Four electrons on a ring with a barrier

Four electrons (ħ = m = 1) move in the continuum on a ring of circumference 4, with −2 ≤ x ≤ 2, in the potential v(x) = 2χ[−0.5, 0.5], where χ is 1 on its interval and 0 elsewhere. They have the softened Coulomb repulsion w(r) = 1/√(r² + 1) along the chord r = (4/π)|sin(πΔx/4)|. E is the lowest singlet without flux. What does a flux Φ of half a quantum do?

Bounds, including those on w and one-electron levels, are rounded outwards (lower ones down, upper ones up). Tabulated gaps come from the printed numbers.

The lowest one-electron levels are:
Φ | orbital | free wavenumber | energy to first order in v | certified at least
0 | 1 | 0 | 0 + 0.500 | 0.261
0 | 2, 3 | ±(1/2)π | 1.234 + 0.500 ± 0.318 | 1.382, 2.114
0 | 4, 5 | ±π | 4.935 + 0.500 ± 0 | 5.394, 5.564
½ | 1, 2 | ±(1/4)π | 0.308 + 0.500 ± 0.450 | 0.347, 0.997
½ | 3, 4 | ±(3/4)π | 2.776 + 0.500 ± 0.150 | 3.078, 3.593
Dropping w gives E ≥ 2 × 0.261 + 2 × 1.382 = 3.286, and w ≥ w(4/π) ≥ 0.617 for each of six pairs raises that to 6.988.

A preliminary trial state gives E ≤ 7.81. Bazley's inequality w ≥ P[P(w + c)⁻¹P]⁻¹P − c holds for any projection P and shift c > 0. If P keeps the orbital products with energy under the cutoff 7.81 + 6c, all others stay at or above 7.81, and a finite matrix gives the bound. Projected singly, the pairs in the orbitals (1,1,2,2), even or odd under exchange, would trade means for harmonic means:
pair | number | ⟨w⟩ | 1/⟨1/(w + 0.1)⟩ − 0.1
(1,1) even | 1 | 0.806 | 0.787
(1,2) odd | 3 | 0.780 − 0.092 ≈ 0.688 | 0.681
(1,2) even | 1 | 0.780 + 0.092 ≈ 0.872 | 0.858
(2,2) even | 1 | 0.784 | 0.760
First order is about 3.286 + 0.806 + 3 × 0.688 + 0.872 + 0.784 ≈ 7.812. The cutoff 8.41 keeps ten singlets and gives 7.773. The best trial state's main configurations in the first eight orbitals have these uncertified weights.
orbitals | energy | in that matrix's lowest state | in the best trial state
(1,1,2,2) | 2 × 0.261 + 2 × 1.382 = 3.286 | 0.9960 | 0.9954
(1,2,2,3) | 0.261 + 2 × 1.382 + 2.114 = 5.139 | 0.0033 | 0.0033
(1,1,2,4) | 2 × 0.261 + 1.382 + 5.394 = 7.298 | 0.0004 | 0.0004
(1,2,3,4) | 0.261 + 1.382 + 2.114 + 5.394 = 9.151 | left out | 0.0002
(2,2,3,3) | 2 × 1.382 + 2 × 2.114 = 6.992 | 0.0003 | 0.0002
all others | – | under 0.0005 | 0.0005

Rayleigh–Ritz gives upper bounds, and gaps are relative to w's effect, 4.52.
c | cutoff | states | lower | upper | gap | time
0.1 | 8.41 | 10 | 7.773 | 7.805 | 0.71% | 30 ms
0.7 | 12.01 | 25 | 7.8001 | 7.8019 | 0.040% | 30 ms
2 | 19.81 | 86 | 7.80147 | 7.80164 | 0.0038% | 50 ms
5 | 37.81 | 341 | 7.801544 | 7.801627 | 0.0018% | 0.11 s
10 | 67.81 | 1148 | 7.801545 | 7.801627 | 0.0018% | 0.77 s
So 7.801545 ≤ E ≤ 7.801627. Even without w, the enclosures of the orbital energies would leave a gap of 7.4×10⁻⁵. The trial state has ⟨Σw⟩ ≈ 4.50 and largest natural occupations 1.999, 1.999, 0.001, under 0.001.

The same method encloses the other states.
state | bound without w | main orbitals and weight | lower | upper | minus E
lowest triplet at Φ = 0 | 4.018 | (1,1,2,3), over 99% | 8.48647 | 8.48658 | [0.684843, 0.685035]
lowest quintet at Φ = 0 | 9.151 | (1,2,3,4), over 99% | 13.49317 | 13.49333 | [5.691543, 5.691785]
lowest singlet at Φ = ½ | 2.688 | (1,1,2,2), over 99% | 7.181512 | 7.181608 | [−0.620115, −0.619937]
lowest triplet at Φ = ½ | 4.769 | (1,1,2,3), over 99% | 9.25809 | 9.25821 | [1.456463, 1.456665]
lowest quintet at Φ = ½ | 8.015 | (1,2,3,4), over 99% | 12.35614 | 12.35628 | [4.554513, 4.554735]
The flux lowers the ground state by between 0.619937 and 0.620115. The ground state is a singlet at both fluxes.

Other repulsions give:
w | ground state at Φ = 0 | at Φ = ½ | shift
0.1/√(r² + 1) | singlet [3.74037, 3.74045] | singlet [3.14137, 3.14147] | [−0.59908, −0.59890]
0.25/√(r² + 1) | singlet [4.41860, 4.41868] | singlet [3.81572, 3.81583] | [−0.60296, −0.60277]
0.5/√(r² + 1) | singlet [5.54772, 5.54781] | singlet [4.93873, 4.93883] | [−0.60908, −0.60889]
1.5/√(r² + 1) | singlet [10.05001, 10.05011] | singlet [9.42034, 9.42044] | [−0.62977, −0.62957]